Electrons at fillings 1/7, 2/7 and 1/2 of bilayer graphene's N = 2 Landau level, between two metal gates

Spin-polarized electrons on the infinite plane are confined to bilayer graphene's N = 2 Landau level, with ν particles per flux quantum. Lengths are in magnetic lengths ℓ, and energies in e²/ℓ. Metal planes lie at distance 0.8 on both sides. The pair potential is v(r) = Σⱼ (−1)ʲ/√(r² + 2.56j²), summed over all integers j, with transform v̂(k) = 2π tanh(0.8k)/k. The level's form factor is F = 1 − (1/2)x + (1/16)x², with x = k². We bound ε, the least interaction energy per particle less the uniform mean field, in this projected model.

Bounds are rounded outwards: lower ones and their terms down, and upper ones (the trial states' energies) up. Gaps and percentages come from the printed numbers.

The guiding centres Rⱼ have a structure factor s = ⟨|Σⱼ exp(ik·Rⱼ)|²⟩/N ≥ 0, averaged over angles and without the mean density's peak. Write x = k² and [f] = ∫s f exp(−x/2) dx. A particle has on average aₘ = 2ν − 2(−1)ᵐ + [Lₘ] ≥ 0 partners of relative angular momentum m, with Laguerre's Lₘ(x). The statistics make aₘ = 0 for even m. With U = (1 − (1/2)x + (1/16)x²)² v̂/(4π), ε = ε₀ + [U]/2, where ε₀ = −½∫U exp(−x/2) dx = −0.135719, rounded down. Since s ≥ 0, any W ≤ U has [W] ≤ [U]. A certificate is a W whose moment the constraints bound from below. Interval arithmetic proves each inequality for all x > 0.

Those are the pair constraints. For three-fermion operators O, ⟨O†O + OO†⟩ ≥ 0 gives matrix conditions on the same unknowns. T2 is for a pair with odd m and a hole with angular momentum j about it, up to some m + j. Its diagonal is aₘ/4 + [ψ] ≥ 1, where ψ = 2(i!/(i + l)!) xˡ Lᵢ⁽ˡ⁾(x)² exp(−x/2), i = min(m, j) and l = |m − j|. T1 is for three particles, up to some total angular momentum, and starts with 3a₁ + a₃ ≥ 16 − 16/(3ν).

ν = 1/7.
W = 0.1571L₀ + 0.09L₁ + 0.057L₂ + 0.0158L₃ + 0.0195L₄ + 0.0041L₅ = 0.3435 − 0.3499x + 0.2624x²/2 − 0.1348x³/6 + 0.04x⁴/24 − 0.0041x⁵/120 ≤ U

x | 0.5 | 1.3 | 2 | 5.1 | 7 | 13.1
U | 0.2123 | 0.0657 | 0.0179 | 0.0012 | 0.0581 | 3.678
W | 0.1986 | 0.0656 | 0.0143 | 0.0009 | 0.0444 | 3.670

So [W] = 0.2474 − 0.687ν + 0.09a₁ + 0.0158a₃ + 0.0041a₅, and ε ≥ −0.135719 + 0.074628 = −0.061091.

ν = 2/7.
W = 0.0997L₀ + 0.053L₁ + 0.0336L₂ + 0.0014L₃ + 0.0123L₄ + 0.0011L₅ = 0.2011 − 0.1791x + 0.1226x²/2 − 0.0616x³/6 + 0.0178x⁴/24 − 0.0011x⁵/120 ≤ U

x | 0.5 | 1 | 2.2 | 4 | 7.8 | 10 | 15 | 20.1
U | 0.2123 | 0.1051 | 0.0115 | 0 | 0.1425 | 0.7904 | 7.353 | 29.23
W | 0.1256 | 0.0738 | 0.0114 | −0.0111 | 0.1422 | 0.7734 | 7.243 | 28.98

So [W] = 0.1802 − 0.4022ν + 0.053a₁ + 0.0014a₃ + 0.0011a₅, and ε ≥ −0.13572 + 0.03264 = −0.10308.

ν = 1/2. Use T2 for m = 1 and j = 4, with ψ = (1/12)x³(4 − x)² exp(−x/2). The optimum with pair constraints alone violates it, with a₁/4 + [ψ] = 0.529.
W = 0.1286L₀ + 0.087825L₁ + 0.0441L₂ + 0.0273L₃ + 0.0215L₄ − 0.0017L₆ + 0.0237ψ = 0.307625 − 0.333725x + 0.2295x²/2 − 0.0793x³/6 − 0.004x⁴/24 + 0.0102x⁵/120 − 0.0017x⁶/720 + 0.0237ψ ≤ U

x | 0.5 | 1 | 2.4 | 5 | 7 | 10 | 18.9
U | 0.2123 | 0.1051 | 0.0070 | 0.0008 | 0.0581 | 0.7904 | 22.10
W | 0.1701 | 0.0861 | 0.0068 | 0.0005 | −0.0043 | 0.1800 | 22.10

So [W] = 0.016425 + 0.0237(a₁/4 + [ψ] − 1) + 0.0273(3a₁ + a₃ − 16/3), and ε ≥ −0.13572 + 0.00821 = −0.12751.

Upper bounds come from Hartree–Fock states. Uniform occupation gives νε₀, and each density wave adds its direct energy less its exchange. Laughlin's 1/p state has aₘ = 0 for m < p, so its energy is at most the largest that the constraints then allow. Four crystals that converged poorly, and one with nearly the same aₘ as another, are left out.

State | ν = 1/7 | ν = 2/7 | ν = 1/2
uniform occupation | −0.01938 | −0.0387 | −0.0678
stripes | −0.04831 (period 5) | −0.0766 (period 4.2) | −0.0995 (period 3.9)
triangular Wigner crystal | −0.05598 | −0.0888 | −0.1031
Laughlin fluid | −0.05316 (1/7) | −0.0723 (1/3 with quasiholes) | –
triangular crystal of 2-particle bubbles | – | −0.0588 | −0.0975
triangular crystal of 3-particle bubbles | – | – | −0.0886
domains of Laughlin's 1/3 and 2/3 | – | – | −0.0839

Optimized lower bounds follow, first from the pair constraints up to a given m, and last with one group of them left out.

Constraints | ν = 1/7 | ν = 2/7 | ν = 1/2 | Time
s ≥ 0 alone | −0.13572 | −0.1358 | −0.1358 | –
m ≤ 1 | −0.12862 | −0.1343 | −0.1358 | 0.03 s
m ≤ 3 | −0.09424 | −0.1190 | −0.1358 | 0.1 s
m ≤ 5 | −0.06092 | −0.1029 | −0.1358 | 0.04 s
m ≤ 7 | −0.05760 | −0.1016 | −0.1336 | 0.08 s
m ≤ 11 | −0.05699 | −0.1010 | −0.1335 | 0.08 s
m ≤ 15 | −0.05699 | −0.1007 | −0.1335 | 0.09 s
m ≤ 19 | −0.05698 | −0.1006 | −0.1335 | 0.09 s
pairs and T1 to 15 | −0.05698 | −0.1006 | −0.1246 | 0.1 s
pairs and T2 to 4 | −0.05698 | −0.1006 | −0.1331 | 0.1 s
pairs and T2 to 10 | −0.05698 | −0.0997 | −0.1203 | 0.3 s
pairs and T1 to 15 and T2 to 16 | −0.05696 | −0.0970 | −0.1194 | 0.8 s
m ≤ 19 without the statistics' zeros | −0.05699 | −0.1024 | −0.1336 | –
m ≤ 19 without aₘ ≥ 0 | −0.13179 | −0.1325 | −0.1335 | –

With gaps relative to the best trial state's gain over uniform occupation:
At ν = 1/7, −0.05696 ≤ ε ≤ −0.05598 (2.7%); T1 and T2 close 2.0% of the gap that pairs leave.
At ν = 2/7, −0.0970 ≤ ε ≤ −0.0888 (16%); T1 and T2 close 31% of the gap that pairs leave.
At ν = 1/2, −0.1194 ≤ ε ≤ −0.1031 (46%); T1 and T2 close 46% of the gap that pairs leave.

The first amplitudes at the relaxations' optima are uncertified, and 0 means under 0.0005.

m | 1 | 3 | 5 | 7
pseudopotential Vₘ | 0.0998 | 0.0221 | 0.00805 | 0.00160
ν = 1/7: aₘ with pair constraints | 0 | 0 | 0 | 0
with T1 and T2 | 0 | 0 | 0 | 0
in the best trial state | 0 | 0.01 | 0.10 | 0.39
ν = 2/7: aₘ with pair constraints | 0 | 0.40 | 1.37 | 4.77
with T1 and T2 | 0 | 0.64 | 2.07 | 1.83
in the best trial state | 0.13 | 0.90 | 1.80 | 1.74
ν = 1/2: aₘ with pair constraints | 0.17 | 4.70 | 1.36 | 0
with T1 and T2 | 0.71 | 3.20 | 2.03 | 1.29
in the best trial state | 1.17 | 2.58 | 1.99 | 1.50